Bottom of the lowest band, from local energies, in a hexagonal lattice with space group P3c1

A particle in the infinite continuum has H = −∇² + V, where

V = 2.5 C₁ − 1.5 C₂
C₁ = [sin(2x − y) − sin(x − 2y) − sin(x + y)] sin z
C₂ = sin(x + 2z) − sin(y − 2z) − sin(x − y − 2z)

The coordinates are the phases bᵢ·r of the cell's reciprocal basis, so ∇² = ∂x² + ∂x∂y + ∂y² + 1.5∂z², with energies in units of ħ²b₁²/2m. Reciprocal vectors G = (h, j, l) have integer entries, and |G|² = h² + hj + j² + 1.5l². Bound the least energy E₀, which is measured from V's mean.

Bounds and percentage ranges are rounded outwards (lower limits down, upper ones up). Percentages come from the printed numbers.

Term by term V ≥ −(2.5×3 + 1.5×3) = −12, and subdividing the cell proves V ≥ v = −6.77. To improve on E₀ ≥ −6.77, write H = (∇ + ∇S)†·(∇ + ∇S) + ε, with S real and periodic. Here ε = V + ∇²S − |∇S|² is the local energy of exp(−S). The first term is nonnegative and annihilates exp(−S), so min ε ≤ E₀ ≤ max ε (Barta).

Build S from C₁ and C₂. Each symmetrized wave C below has −∇²C = tC, so its coefficient in ∇Cᵢ·∇Cⱼ is that in CᵢCⱼ times (tᵢ + tⱼ − t)/2.

wave | t | size at most
C₁ | 4.5 | 3
C₂ | 7 | 3
C₃ = cos(2x − y) + cos(x − 2y) + cos(x + y) | 3 | 3
C₄ = cos 2z | 6 | 1
C₅ = sin(3x − 2y − z) + sin(3x − y + z) − sin(2x − 3y − z) − sin(2x + y + z) − sin(x − 3y + z) − sin(x + 2y − z) | 8.5 | 6
C₆ = cos 3x + cos 3y + cos(3x − 3y) | 9 | 3
C₇ = [cos(2x − y) + cos(x − 2y) + cos(x + y)] cos 2z | 9 | 3
C₈ = cos(4x − 2y) + cos(2x − 4y) + cos(2x + 2y) | 12 | 3
C₉ = cos(3x + 2z) + cos(3y − 2z) + cos(3x − 3y − 2z) | 15 | 3
C₁₀ = cos(3x − 2z) + cos(3y + 2z) + cos(3x − 3y + 2z) | 15 | 3
C₁₁ = [cos(4x − 2y) + cos(2x − 4y) + cos(2x + 2y)] cos 2z | 18 | 3
C₁₂ = sin(3x − 2y − 3z) + sin(3x − y + 3z) − sin(2x − 3y − 3z) − sin(2x + y + 3z) − sin(x − 3y + 3z) − sin(x + 2y − 3z) | 20.5 | 6
C₁₃ = cos(x − 4z) + cos(y + 4z) + cos(x − y + 4z) | 25 | 3
C₁₄ = cos(2x + 4z) + cos(2y − 4z) + cos(2x − 2y − 4z) | 28 | 3

C₁² = 3/4 − (1/2) C₃ − (3/4) C₄ + (1/2) C₆ + (1/2) C₇ − (1/4) C₈ − (1/4) C₉ − (1/4) C₁₀ + (1/4) C₁₁, so |∇C₁|² = 27/8 − (3/2) C₃ − (9/8) C₄ + (3/8) C₈ + (3/4) C₉ + (3/4) C₁₀ − (9/8) C₁₁
C₁C₂ = (1/4) C₅ − (1/4) C₁₂, so ∇C₁·∇C₂ = (3/8) C₅ + (9/8) C₁₂
C₂² = 3/2 + C₃ − C₁₃ − (1/2) C₁₄, so |∇C₂|² = 21/2 + (11/2) C₃ + (11/2) C₁₃ + (7/2) C₁₄

For S = s₁C₁ + s₂C₂, ε has mean −3.375 s₁² − 10.5 s₂², and its terms include C₁ times 2.5 − 4.5 s₁ and C₂ times −1.5 − 7 s₂.

The coefficients 5/9 and −3/14 would make ∇²S cancel V. Tuned for a term-by-term estimate, S = 0.36 C₁ − 0.19 C₂ gives
ε = −0.81645 + 0.88 C₁ − 0.17 C₂ − 0.00415 C₃ + 0.1458 C₄ + 0.0513 C₅ − 0.0486 C₈ − 0.0972 C₉ − 0.0972 C₁₀ + 0.1458 C₁₁ + 0.1539 C₁₂ − 0.19855 C₁₃ − 0.12635 C₁₄.
The waves add up to at most 6.681 in size, so E₀ ≥ −7.50, which is no better than v.

Tuned for the true minimum, S = 0.38 C₁ − 0.16 C₂ gives
ε = −0.75615 + 0.79 C₁ − 0.38 C₂ + 0.0758 C₃ + 0.16245 C₄ + 0.0456 C₅ − 0.05415 C₈ − 0.1083 C₉ − 0.1083 C₁₀ + 0.16245 C₁₁ + 0.1368 C₁₂ − 0.1408 C₁₃ − 0.0896 C₁₄.
Subdivision proves −2.55 ≤ ε ≤ 2.2 everywhere.

Since min ε is concave in S, it can be maximized numerically, and then proved by subdivision. The listed waves join S in order of their terms' sizes in the last ε above. The shortfall is measured from the upper end of −1.464 ≤ E₀ ≤ −1.463, which Ritz's method and a Schur complement give in 403 fully symmetric functions (the ground state is positive, so it has that symmetry).

waves in S | rounded coefficients of C₁, C₂ | E₀ ≥ | relative shortfall | time
C₁ and C₂ | 0.38, −0.16 | −2.55 | 74% | 0.2 s
+ C₁₁, C₁₂ | 0.44, −0.16 | −2.24 | 53% | 1.3 s
+ C₉, C₁₀, C₁₃ | 0.47, −0.17 | −2.12 | 45% | 2.8 s
+ C₃, C₄, C₅, C₆, C₇, C₈, C₁₄ | 0.47, −0.18 | −1.82 | 24% | 0.6 s
+ 14 more from the previous row's ε | 0.49, −0.18 | −1.70 | 16% | 1.1 s

The dual of the first row minimizes the energy over densities subject only to the uncertainty relation ⟨−∇²⟩ ≥ (81/16) ⟨C₁⟩²/⟨27/8 − (3/2) C₃ − (9/8) C₄ + (3/8) C₈ + (3/4) C₉ + (3/4) C₁₀ − (9/8) C₁₁⟩ and those for other mixtures of C₁ and C₂. These means are uncertified:

mean of | relaxed density | ground state
C₁ | −1.4 | −0.9
C₂ | 0.31 | 0.38
−∇² | 1.3 | 1.3

Second-order perturbation theory gives −2.5²×(3/4)/4.5 − 1.5²×(3/2)/7 ≈ −1.524, which is provably too low, by 4.0% to 4.2% of |E₀|.